An image state above a dielectric film

A film of thickness d = 20 and permittivity 3 lies on a metal, so v = 0.125/z + 0.1875Σ (−0.5)ⁿ⁻¹/(z + 20n) over n ≥ 1. In atomic units H = −½ d²/dz² + V on the continuum z > 0, with a hard wall at 0 and V = −v. Enclose E, the lowest level.

Bounds are rounded outwards (lower ones down, upper ones up), and coefficients so as to raise the parabola. Gaps and percentages come from the printed numbers.

Near 0, v ≈ 0.125/z + 0.007602, and far out v ≈ 0.25/z − (5/3)/z². Since V ≥ −0.25/z, the Coulomb level with no nodes, n = 1, gives E ≥ −0.25²/(2·1²) = −1/32. V is concave in z², so it lies below the parabola −0.01756 + 0.00002281z² that touches at z = 15. Its frequency is ω = √0.00004562, so E ≤ −0.01756 + 1.5ω ≤ −0.00742.

The positive function ψ = z (z + 18)^(0.612) exp(−0.159z) has
  Hψ/ψ = V − 0.0126405 + 0.125/z + 0.131308/(z + 18) + 0.118728/(z + 18)².
Interval arithmetic shows that this exceeds −0.0127 everywhere, so by Barta's theorem E does too.
Some values, each from the unrounded v:
z | z·v | V | parabola | Hψ/ψ
0.3 | 0.127 | −0.424 | −0.0176 | −0.01259
1 | 0.132 | −0.132 | −0.0175 | −0.01260
3 | 0.145 | −0.0482 | −0.0174 | −0.01263
5 | 0.155 | −0.0309 | −0.0170 | −0.01265
8 | 0.167 | −0.0209 | −0.0161 | −0.01266
10 | 0.174 | −0.0174 | −0.0153 | −0.01266
20 | 0.196 | −0.00980 | −0.00844 | −0.01265
30 | 0.208 | −0.00695 | 0.00297 | −0.01263
50 | 0.222 | −0.00444 | 0.0395 | −0.01262

Temple's E ≥ ⟨H⟩ − variance/(ρ − ⟨H⟩) needs a floor ρ under all but one level. Counting nodes in a staircase below V gives ρ = −0.00451. The trial φ = z (1 + 0.045z)exp(−0.17z) has Hφ = z (−0.004775 − 0.00065025z)exp(−0.17z) + (V + 0.125/z)φ, so ⟨H⟩ ≈ 0.00962 − 0.02227 = −0.01265, the first term being kinetic, with variance 2.47e-8. Subtracting 2.47e-8/0.00814 gives E ≥ −0.01266.

Lehmann's and Ritz's bounds from z (1 + (α − 0.125)z)exp(−αz), with a geometric sequence of α chosen afresh in each row. The moments (uncertified) are Ritz's, and the variance is that of the mixture with the highest Temple bound. Gaps are relative to the binding at the best upper bound.
functions | first α | ratio | ⟨z⟩ | ⟨v⟩ | variance | lower | upper | gap/binding | seconds, given the α
1 | 0.17 | – | 10.6 | 0.0223 | 2.5e-8 | −0.0126522 | −0.0126491 | 2.5e-4 | 0.01
2 | 0.15 | 1.2 | 10.8 | 0.0220 | 8.6e-10 | −0.012651355 | −0.012651310 | 3.6e-6 | 0.009
3 | 0.11 | 1.5 | 10.8 | 0.0220 | 9.3e-11 | −0.0126513495 | −0.0126513454 | 3.2e-7 | 0.01

So −0.0126513495 ≤ E ≤ −0.0126513454. Half of the variance comes from z < 17 with one function, and from z < 32 with 3. Relative to the binding energy, the earlier lower bounds fall short of the best upper one by 147% (Coulomb) and 0.38% (Barta). The state is bound by about 344 meV, 0.57 nm above the wall on average.

Some low levels:
level | parabola | lower | upper
1 | −0.00742 | −0.012652 | −0.012651
2 | −0.002061 | −0.004418 | −0.004417
3 | −0.000934 | −0.002304 | −0.002303
4 | −0.000523 | −0.001420 | −0.001419
The first two levels' upper bounds give binding energies in the ratio 2.9, against 4 for 1/z.